Order of two Bloch levels at M in a hexagonal lattice with space group P6

A particle in the infinite continuum has H = −∇² + V, with

V = −0.1 C₁ − 0.1 C₂ − 0.05 C₃ − 0.05 C₄
C₁ = cos z
C₂ = sin z
C₃ = [cos x + cos y + cos(x − y)] sin z
C₄ = cos(3x − y) + cos(2x − 3y) + cos(x + 2y)

The coordinates are the phases bᵢ·r of the cell's reciprocal basis, so ∇² = ∂x² + ∂x∂y + ∂y² + 1.5∂z², with energies in units of ħ²b₁²/2m. Reciprocal vectors G = (h, j, l) have integer entries, and |G|² = h² + hj + j² + 1.5l².

At Bloch vector k = (1/2, 0, 0), sector A is even under (x, y, z) → (−x, −y, z). Sector B is odd under (−x, −y, z). Bound their lowest levels, E_A and E_B, and Δ = E_B − E_A.

Bounds are rounded outwards (lower ones down, upper ones up), and each term in a sum's upper bound is rounded up. Percentages and bounds on Δ come from the printed numbers.

Term by term V ≥ −(0.1×1 + 0.1×1 + 0.05×3 + 0.05×3) = −0.5, and subdividing the cell proves V ≥ v = −0.42.

Sector A has symmetrized waves of kinetic energy 0.25, 0.75, 1.75, …, of which 13 are needed.

function | kinetic energy t | mean square
f₁ = cos(x/2) | 0.25 | 1/2
f₂ = cos(x/2) cos z | 1.75 | 1/4
f₃ = cos(x/2) sin z | 1.75 | 1/4
f₄ = cos(x/2 − y) sin z | 2.25 | 1/4
f₅ = cos(3x/2 − y) sin z | 3.25 | 1/4
f₆ = cos(x/2 + y) sin z | 3.25 | 1/4
f₇ = cos(3x/2) sin z | 3.75 | 1/4
f₈ = cos(5x/2 − y) | 4.75 | 1/2
f₉ = cos(x/2 + 2y) | 5.25 | 1/2
f₁₀ = cos(3x/2 − 3y) | 6.75 | 1/2
f₁₁ = cos(5x/2 − 3y) | 7.75 | 1/2
f₁₂ = cos(3x/2 + 2y) | 9.25 | 1/2
f₁₃ = cos(7x/2 − y) | 9.75 | 1/2

C₁f₁ = f₂
C₂f₁ = f₃
C₃f₁ = (1/2) f₃ + f₄ + (1/2) f₅ + (1/2) f₆ + (1/2) f₇
C₄f₁ = (1/2) f₈ + (1/2) f₉ + (1/2) f₁₀ + (1/2) f₁₁ + (1/2) f₁₂ + (1/2) f₁₃
Vf₁ = −0.1 f₂ − 0.125 f₃ − 0.05 f₄ − 0.025 f₅ − 0.025 f₆ − 0.025 f₇ − 0.025 f₈ − 0.025 f₉ − 0.025 f₁₀ − 0.025 f₁₁ − 0.025 f₁₂ − 0.025 f₁₃

So f₁ has energy θ = 0.25, and squared couplings (after normalization) w₂ = 0.1²/2 = 0.005, w₃ = 0.125²/2 = 0.0078125, w₄ = 0.05²/2 = 0.00125, w₅ = 0.025²/2 = 0.0003125, w₆ = 0.025²/2 = 0.0003125, w₇ = 0.025²/2 = 0.0003125, w₈ = 0.025² = 0.000625, w₉ = 0.025² = 0.000625, w₁₀ = 0.025² = 0.000625, w₁₁ = 0.025² = 0.000625, w₁₂ = 0.025² = 0.000625 and w₁₃ = 0.025² = 0.000625. Orthogonal to f₁, H ≥ t + v ≥ 0.75 − 0.42 = 0.33. By the Schur complement, any E below 0.33 with Σ w/(t + v − E) ≤ θ − E is a lower bound. At E = 0.236 the sum is 0.0128125/1.094 + 0.00125/1.594 + 0.000625/2.594 + 0.0003125/3.094 + 0.000625/4.094 + 0.000625/4.594 + 0.000625/6.094 + 0.000625/7.094 + 0.000625/8.594 + 0.000625/9.094 ≤ 0.0118 + 0.0008 + 0.0003 + 0.0002 + 0.0002 + 0.0002 + 0.0002 + 0.0001 + 0.0001 + 0.0001 = 0.0140, and θ − E = 0.014, so E_A ≥ 0.236. Temple's inequality, with variance Σw = 0.01875 and the second level at least 0.33, gives 0.25 − 0.01875/0.08 ≥ 0.015. V averages 0 in f₃, so f₁ + u f₃ has energy (0.25 − 0.125 u + 0.875 u²)/(1 + 0.5 u²), and u = 0.083 gives E_A ≤ 0.245.

Sector B starts at t = 0.25, 0.75, 1.75, …, of which twelve are needed.

function | t | mean square
g₁ = sin(x/2) | 0.25 | 1/2
g₂ = sin(x/2) sin z | 1.75 | 1/4
g₃ = sin(x/2) cos z | 1.75 | 1/4
g₄ = sin(3x/2 − y) sin z | 3.25 | 1/4
g₅ = sin(x/2 + y) sin z | 3.25 | 1/4
g₆ = sin(3x/2) sin z | 3.75 | 1/4
g₇ = sin(5x/2 − y) | 4.75 | 1/2
g₈ = sin(x/2 + 2y) | 5.25 | 1/2
g₉ = sin(3x/2 − 3y) | 6.75 | 1/2
g₁₀ = sin(5x/2 − 3y) | 7.75 | 1/2
g₁₁ = sin(3x/2 + 2y) | 9.25 | 1/2
g₁₂ = sin(7x/2 − y) | 9.75 | 1/2

C₁g₁ = g₃
C₂g₁ = g₂
C₃g₁ = −(1/2) g₂ + (1/2) g₄ + (1/2) g₅ + (1/2) g₆
C₄g₁ = −(1/2) g₇ − (1/2) g₈ − (1/2) g₉ + (1/2) g₁₀ + (1/2) g₁₁ + (1/2) g₁₂
Vg₁ = −0.075 g₂ − 0.1 g₃ − 0.025 g₄ − 0.025 g₅ − 0.025 g₆ + 0.025 g₇ + 0.025 g₈ + 0.025 g₉ − 0.025 g₁₀ − 0.025 g₁₁ − 0.025 g₁₂

Here θ = 0.25, and w₂ = 0.075²/2 = 0.0028125, w₃ = 0.1²/2 = 0.005, w₄ = 0.025²/2 = 0.0003125, w₅ = 0.025²/2 = 0.0003125, w₆ = 0.025²/2 = 0.0003125, w₇ = 0.025² = 0.000625, w₈ = 0.025² = 0.000625, w₉ = 0.025² = 0.000625, w₁₀ = 0.025² = 0.000625, w₁₁ = 0.025² = 0.000625 and w₁₂ = 0.025² = 0.000625. E must stay below 0.75 − 0.42 = 0.33. At E = 0.2418 the sum is 0.0078125/1.0882 + 0.000625/2.5882 + 0.0003125/3.0882 + 0.000625/4.0882 + 0.000625/4.5882 + 0.000625/6.0882 + 0.000625/7.0882 + 0.000625/8.5882 + 0.000625/9.0882 ≤ 0.00718 + 0.00025 + 0.00011 + 0.00016 + 0.00014 + 0.00011 + 0.00009 + 0.00008 + 0.00007 = 0.00819, and θ − E = 0.0082, so E_B ≥ 0.2418. Temple's inequality, with variance Σw = 0.0125, gives 0.25 − 0.0125/0.08 ≥ 0.0937. V averages 0 in g₃, so g₁ + u g₃ has energy (0.25 − 0.1 u + 0.875 u²)/(1 + 0.5 u²), and u = 0.067 gives E_B ≤ 0.2467.

So far −0.0032 ≤ Δ ≤ 0.0107, which leaves the order open. Now let P project on a sector's n functions of least kinetic energy, listed above or not. Ritz's upper bound ignores the rest. Schur's lower bound keeps the couplings to them, but lowers V to −0.42 among them. Aronszajn's lowers W = V + 0.42 ≥ 0 to WP(PWP)⁻¹PW, and also bounds the second level, which Temple's inequality needs.

sector | n | Ritz (upper) | Schur | Aronszajn | Temple | (upper − best lower)/splitting | time
A | 1 | 0.250 | 0.236 | 0.236 | 0.015 | 353% | 4 ms
A | 6 | 0.2415 | 0.2397 | 0.2397 | 0.2294 | 45% | 5 ms
A | 15 | 0.24066 | 0.23991 | 0.23991 | 0.23238 | 19% | 7 ms
A | 39 | 0.24019 | 0.23995 | 0.23995 | 0.23639 | 6.1% | 14 ms
A | 90 | 0.23996415 | 0.23996408 | 0.23996408 | 0.23996226 | 0.0018% | 46 ms
B | 1 | 0.2500 | 0.2418 | 0.2420 | 0.0937 | 202% | 4 ms
B | 6 | 0.24481 | 0.24384 | 0.24384 | 0.23530 | 24% | 5 ms
B | 15 | 0.24461 | 0.24387 | 0.24388 | 0.23643 | 18% | 7 ms
B | 39 | 0.24416 | 0.24392 | 0.24392 | 0.24035 | 6.1% | 14 ms
B | 90 | 0.24393082 | 0.24393078 | 0.24393078 | 0.24392967 | 0.0010% | 37 ms

Hence 0.00396663 ≤ Δ ≤ 0.00396674, and A is lower. Among all the levels at this k (uncertified), E_A is band 1 and E_B is band 2.

First-order perturbation theory gives Δ = 0, missing the splitting. Second order gives 0.25 − 0.0128125/1.5 − 0.00125/2 − 0.000625/3 − 0.0003125/3.5 − 0.000625/4.5 − 0.000625/5 − 0.000625/6.5 − 0.000625/7.5 − 0.000625/9 − 0.000625/9.5 ≈ 0.2399571 for A, which is provably too low, by about 0.18% of |Δ|. For B it gives 0.25 − 0.0078125/1.5 − 0.000625/3 − 0.0003125/3.5 − 0.000625/4.5 − 0.000625/5 − 0.000625/6.5 − 0.000625/7.5 − 0.000625/9 − 0.000625/9.5 ≈ 0.2439154, which is provably too low, by about 0.39% of |Δ|.

Against E_A ≈ 0.2399641, at n = 15 the Ritz value, 0.2406508, is 0.0006867 too high and the Schur bound, 0.2399149, is 0.0000492 too low. The omitted part of the state has mean kinetic energy 5.7 and mean potential −0.06 (uncertified), where the bound assumes −0.42. Giving every omitted function the least of their kinetic energies, 3.75, makes the Schur bound 0.2393127, which multiplies its error by 13. Using the floor −0.5 instead makes the Schur bound 0.2399029, which multiplies its error by 1.2.